90 bosons on Haldane's sphere at 2l = 16 with Coulomb repulsion

N = 90 bosons share the 17 orbitals of one Landau level on a sphere, a finite shell with l = 8. That is the value 2l = (1/5) N − 2 of the Read–Rezayi ν = 5 state. With n_m the number of pairs of angular momentum 2l − m (m even), and Haldane's pseudopotentials V_m as coefficients,
H = 0.9374 n₀ + 0.3626 n₂ + 0.2733 n₄ + 0.2336 n₆ + 0.2112 n₈ + 0.1975 n₁₀ + 0.189 n₁₂ + 0.1841 n₁₄ + 0.1821 n₁₆.
These are the rounded values for 1/r (in units of e²/εℓ) in the n = 0 Landau level, with r the chord in magnetic lengths ℓ and radius √8. There is no neutralizing background. Bound the ground-state energy E.

Bounds are rounded outwards (lower ones down, upper ones up), and the certificate's constant down. Gaps come from the printed numbers.

The 9 numbers n_m ≥ 0 sum to 4005. Spread evenly over the pair states they give 1626.85, the mean energy of all 3.7×10¹⁸ states. The occupations 10 0 0 0 29 0 0 0 0 0 32 0 0 0 0 19 0 of the L_z orbitals give E ≤ 1427.82. An unrestricted condensate (0.1 s) gives E ≤ 1434.36. Gaps to the best upper bound are given as shares of the 199.03 gained below that mean.

Minimizing ⟨H⟩ over mean n_m, under conditions that every state obeys, bounds E from below. The rank-k density multipole has the square G_k = 90 + 2 Σ R_k(m) n_m ≥ 0, where the 6j symbol in R_k(m) = 17(−1)^m{8 8 16−m; 8 8 k} makes it a polynomial in x = (16 − m)(17 − m)/144 − 1: R₁ = x, R₂ = (144 x² + x − 48)/95.
With G₁ alone, the minimum 1047.49 has n₄ ≈ 2819.35 and n₆ ≈ 1185.65, where R₁ ≈ 0.083, −0.236 and G₁ = 0. Dually, with rounded multipliers, every V_m ≥ 0.2629 + 0.1243 R₁, and Σ R_k n_m ≥ −45, so E ≥ 4005·0.2629 − 45·0.1243 ≥ 1047.32.
With G₁ and G₂ alone, the minimum 1160.92 has n₂ ≈ 1701.71, n₄ ≈ 1364.62 and n₁₆ ≈ 938.67, where R₂ ≈ −0.182, −0.494, 1.000 and G₁ = G₂ = 0. Dually, again with rounded multipliers, every V_m ≥ 0.2926 + 0.1802 R₁ + 0.0696 R₂, so E ≥ 4005·0.2926 − 45·0.2498 ≥ 1160.62.
With G₁, …, G₃ alone, the minimum 1323.00 has n₀ ≈ 298.98, n₂ ≈ 1794.57, n₈ ≈ 1059.18 and n₁₀ ≈ 852.26, where R₃ ≈ 0.491, −0.461, 0.447, 0.189 and G₁ = G₂ = G₃ = 0.
With G₁, …, G₄ alone, the minimum 1383.96 has n₀ ≈ 445.45, n₂ ≈ 1374.37, n₆ ≈ 750.21, n₈ ≈ 1082.45 and n₁₆ ≈ 352.52, where R₄ ≈ 0.304, −0.285, 0.212, −0.277, 1.000 and G₁ = G₂ = G₃ = G₄ = 0.
Each row gives the bound, and the multipole that its minimum violates most, both from unrounded n_m.
conditions | E ≥ | gap | worst multipole | time
G_k, k ≤ 1 | 1047.49 | 191% | G₂ = −3698 | <1 ms
G_k, k ≤ 2 | 1160.92 | 134% | G₃ = −3750 | <1 ms
G_k, k ≤ 3 | 1323.00 | 53% | G₄ = −2059 | <1 ms
G_k, k ≤ 4 | 1383.96 | 22% | G₅ = −1023 | <1 ms
G_k, k ≤ 5 | 1393.38 | 17% | G₉ = −200 | <1 ms
G_k, k ≤ 6 | 1393.38 | 17% | G₉ = −200 | <1 ms
G_k, k ≤ 8 | 1393.38 | 17% | G₉ = −200 | 1 ms
G_k, k ≤ 10 | 1393.79 | 17% | all ≥ 0 | 1 ms
Onsager's choice, subtracting the potential's own multipole expansion, gives 1373.13 (gap 27%).

A rounded certificate for the full linear program subtracts
0.1625 G₁ + 0.126 G₂ + 0.0845 G₃ + 0.0419 G₄ + 0.0161 G₅ + 0.0021 G₉
from H, leaving the constant −38.979000 and pair energies ≥ 0.357638. So E ≥ 4005·0.357638 − 38.979000 ≥ 1393.36. The best trial state's excess of 34.46 over that sits, by unrounded values, in G₁ (28%), G₂ (26%), G₃ (19%), G₄ (11%), G₅ (8%) and n₁₄ (4%), with the other 4% in smaller terms. The unrounded certificate, which isn't printed, proves the stronger 1393.79.

In all, 1393.79 ≤ E ≤ 1427.82, with the lower bound from the unrounded certificate.

The mean n_m at each optimum, and the structure factor from all the unrounded n_m (uncertified):
m | x | spread evenly | linear program | best trial
0 | 0.89 | 863.82 | 471.37 | 535.18
2 | 0.46 | 759.12 | 1262.86 | 1106.29
4 | 0.08 | 654.41 | 46.42 | 365.85
6 | −0.24 | 549.71 | 1218.54 | 807.39
8 | −0.50 | 445.00 | 292.18 | 438.46
10 | −0.71 | 340.29 | 10.72 | 309.08
12 | −0.86 | 235.59 | 702.91 | 255.31
14 | −0.96 | 130.88 | 0 | 187.43
16 | −1.00 | 26.18 | 0 | 0
G_k/90 for k = 1, …, 12, linear program: 0, 0, 0, 0, 0, 4.53, 26.12, 5.06, 0, 3.58, 0.87, 15.85.
Best trial: 0.67, 0.79, 0.85, 1.02, 1.98, 8.46, 13.41, 7.37, 4.61, 2.59, 6.99, 6.43.

Adding ⟨H⟩ ≤ 1427.82 and extremizing each quantity proves that every ground state has 471.37 ≤ ⟨n₀⟩ ≤ 565.11, 722.98 ≤ ⟨n₂⟩ ≤ 1309.30, ⟨G₇⟩ ≤ 2399.43 and G₁ ≤ 209.4. As L(L + 1) = 72 G₁, its angular momentum is L ≤ 122, out of a possible 720.